Energy bounds for the spin-½ XX chain with nickel-mean bonds

An infinite chain has spins Sₙ of length ½ (ħ = 1). A bond of type A adds SˣₙSˣₙ₊₁ + SʸₙSʸₙ₊₁ to H, and one of type B adds 0.25 (SˣₙSˣₙ₊₁ + SʸₙSʸₙ₊₁). The letters are those of the infinite word that A → ABBB, B → A generates. Bound the ground-state energy per site, e.

Bounds are rounded outwards (lower ones down, upper ones up). Gaps come from the printed bounds.

The word begins ABBBAAAABBBABBBABBBABBBA. The letter counts transform by [[1, 1], [3, 0]], with leading eigenvalue (1 + √13)/2, so A and B have frequencies (−1 + √13)/6 and (7 − √13)/6. Counting longer words in the substituted ones gives theirs likewise. Share each term equally among the windows of three spins that hold it. H is the sum of the windows' operators, so e is at least the mean of their lowest levels.

bonds | frequency | operator | lowest level
AA | (−5 + 2√13)/9 | 0.5 (Sˣ₁Sˣ₂ + Sʸ₁Sʸ₂) + 0.5 (Sˣ₂Sˣ₃ + Sʸ₂Sʸ₃) | −√2/4 ≈ −0.35355
AB | (7 − √13)/18 | 0.5 (Sˣ₁Sˣ₂ + Sʸ₁Sʸ₂) + 0.125 (Sˣ₂Sˣ₃ + Sʸ₂Sʸ₃) | −√17/16 ≈ −0.25769
BA | (7 − √13)/18 | 0.125 (Sˣ₁Sˣ₂ + Sʸ₁Sʸ₂) + 0.5 (Sˣ₂Sˣ₃ + Sʸ₂Sʸ₃) | −√17/16 ≈ −0.25769
BB | (7 − √13)/9 | 0.125 (Sˣ₁Sˣ₂ + Sʸ₁Sʸ₂) + 0.125 (Sˣ₂Sˣ₃ + Sʸ₂Sʸ₃) | −√2/16 ≈ −0.08839

So e ≥ −0.2174.

On four spins equal shares give −0.2224. Shares may depend on the word, if they still add up along the chain. These optimized and rounded ones do better:

bonds | frequency | operator | lowest level
AAA | (−10 + 4√13)/27 | 0.28 (Sˣ₁Sˣ₂ + Sʸ₁Sʸ₂) + 0.44 (Sˣ₂Sˣ₃ + Sʸ₂Sʸ₃) + 0.28 (Sˣ₃Sˣ₄ + Sʸ₃Sʸ₄) | −√317/50 ≈ −0.3561
AAB | (−5 + 2√13)/27 | 0.28 (Sˣ₁Sˣ₂ + Sʸ₁Sʸ₂) + 0.72 (Sˣ₂Sˣ₃ + Sʸ₂Sʸ₃) + 0.19 (Sˣ₃Sˣ₄ + Sʸ₃Sʸ₄) | −√7393/200 ≈ −0.4299
ABB | (7 − √13)/18 | 0.02 (Sˣ₂Sˣ₃ + Sʸ₂Sʸ₃) + 0.05 (Sˣ₃Sˣ₄ + Sʸ₃Sʸ₄) | −√29/200 ≈ −0.0269
BAA | (−5 + 2√13)/27 | 0.18 (Sˣ₁Sˣ₂ + Sʸ₁Sʸ₂) + 0.72 (Sˣ₂Sˣ₃ + Sʸ₂Sʸ₃) + 0.28 (Sˣ₃Sˣ₄ + Sʸ₃Sʸ₄) | −√73/20 ≈ −0.4272
BAB | (31 − 7√13)/54 | 0.18 (Sˣ₁Sˣ₂ + Sʸ₁Sʸ₂) + Sˣ₂Sˣ₃ + Sʸ₂Sʸ₃ + 0.19 (Sˣ₃Sˣ₄ + Sʸ₃Sʸ₄) | −√11369/200 ≈ −0.5331
BBA | (7 − √13)/18 | 0.04 (Sˣ₁Sˣ₂ + Sʸ₁Sʸ₂) + 0.02 (Sˣ₂Sˣ₃ + Sʸ₂Sʸ₃) | −√5/100 ≈ −0.0224
BBB | (7 − √13)/18 | 0.04 (Sˣ₁Sˣ₂ + Sʸ₁Sʸ₂) + 0.16 (Sˣ₂Sˣ₃ + Sʸ₂Sʸ₃) + 0.05 (Sˣ₃Sˣ₄ + Sʸ₃Sʸ₄) | −√337/200 ≈ −0.0918

So e ≥ −0.2120.

On five spins equal shares give −0.2101. These optimized and rounded ones do better:

bonds | frequency | operator | lowest level
AAAA | (−5 + 2√13)/27 | 0.15 (Sˣ₁Sˣ₂ + Sʸ₁Sʸ₂) + 0.35 (Sˣ₂Sˣ₃ + Sʸ₂Sʸ₃) + 0.35 (Sˣ₃Sˣ₄ + Sʸ₃Sʸ₄) + 0.15 (Sˣ₄Sˣ₅ + Sʸ₄Sʸ₅) | −(3 + √107)/40 ≈ −0.3336
AAAB | (−5 + 2√13)/27 | 0.15 (Sˣ₁Sˣ₂ + Sʸ₁Sʸ₂) + 0.35 (Sˣ₂Sˣ₃ + Sʸ₂Sʸ₃) + 0.5 (Sˣ₃Sˣ₄ + Sʸ₃Sʸ₄) + 0.1 (Sˣ₄Sˣ₅ + Sʸ₄Sʸ₅) | −0.3786
AABB | (−5 + 2√13)/27 | 0.15 (Sˣ₁Sˣ₂ + Sʸ₁Sʸ₂) + 0.35 (Sˣ₂Sˣ₃ + Sʸ₂Sʸ₃) + 0.15 (Sˣ₃Sˣ₄ + Sʸ₃Sʸ₄) + 0.1 (Sˣ₄Sˣ₅ + Sʸ₄Sʸ₅) | −0.2579
ABBB | (7 − √13)/18 | 0 | 0
BAAA | (−5 + 2√13)/27 | 0.1 (Sˣ₁Sˣ₂ + Sʸ₁Sʸ₂) + 0.5 (Sˣ₂Sˣ₃ + Sʸ₂Sʸ₃) + 0.35 (Sˣ₃Sˣ₄ + Sʸ₃Sʸ₄) + 0.15 (Sˣ₄Sˣ₅ + Sʸ₄Sʸ₅) | −0.3786
BABB | (31 − 7√13)/54 | 0.1 (Sˣ₁Sˣ₂ + Sʸ₁Sʸ₂) + 0.5 (Sˣ₂Sˣ₃ + Sʸ₂Sʸ₃) + 0.15 (Sˣ₃Sˣ₄ + Sʸ₃Sʸ₄) + 0.1 (Sˣ₄Sˣ₅ + Sʸ₄Sʸ₅) | −(2 + √113)/40 ≈ −0.3158
BBAA | (−5 + 2√13)/27 | 0.1 (Sˣ₁Sˣ₂ + Sʸ₁Sʸ₂) + 0.15 (Sˣ₂Sˣ₃ + Sʸ₂Sʸ₃) + 0.35 (Sˣ₃Sˣ₄ + Sʸ₃Sʸ₄) + 0.15 (Sˣ₄Sˣ₅ + Sʸ₄Sʸ₅) | −0.2579
BBAB | (31 − 7√13)/54 | 0.1 (Sˣ₁Sˣ₂ + Sʸ₁Sʸ₂) + 0.15 (Sˣ₂Sˣ₃ + Sʸ₂Sʸ₃) + 0.5 (Sˣ₃Sˣ₄ + Sʸ₃Sʸ₄) + 0.1 (Sˣ₄Sˣ₅ + Sʸ₄Sʸ₅) | −(2 + √113)/40 ≈ −0.3158
BBBA | (7 − √13)/18 | 0.05 (Sˣ₂Sˣ₃ + Sʸ₂Sʸ₃) | −0.025

So e ≥ −0.2037.

From above, cut the chain into blocks in symmetrized ground states, so that cut bonds average to zero. For example, open blocks have ground energies −0.500 for A, −0.125 for B, −1.118 for AAA, −0.800 for AAB, −0.637 for ABB, −0.559 for BAB and −0.280 for BBB. Optimized cuts give e ≤ −0.162 for blocks of up to 2 spins, −0.179 for 4, −0.1917 for 6, −0.1929 for 8, −0.1937 for 10, −0.19449 for 12 and −0.1950 for 14. With up to six, the main blocks are BBABB (43% of the spins), BAAAA (18%) and AAAAB (18%). After 8 substitutions A and B become blocks of 1159 and 508 spins that tile the chain with the frequencies of A and B. On them, matrix-product states of bond dimension 16 have energies of at most −228.52 and −99.15, so the mean energy over the mean length gives e ≤ −0.1964.

In the optimized lower bounds below, each window may pass to the next any operator on their common spins, which can beat the shares printed above. A gap is the distance to −0.1964, as a fraction of |e| ≈ 0.1964.

spins | words | equal shares | gap | optimized | gap | time
3 | 4 | −0.2174 | 11% | −0.2174 | 11% | 0.2 s
4 | 7 | −0.2224 | 13% | −0.212 | 7.9% | 0.6 s
5 | 9 | −0.2101 | 7.0% | −0.2031 | 3.4% | 1 s
6 | 10 | −0.211 | 7.4% | −0.2004 | 2.0% | 3 s

Hence −0.2004 ≤ e ≤ −0.1964. The lower bound comes from the optimized windows of six spins in this table, by a separate certificate that is not printed.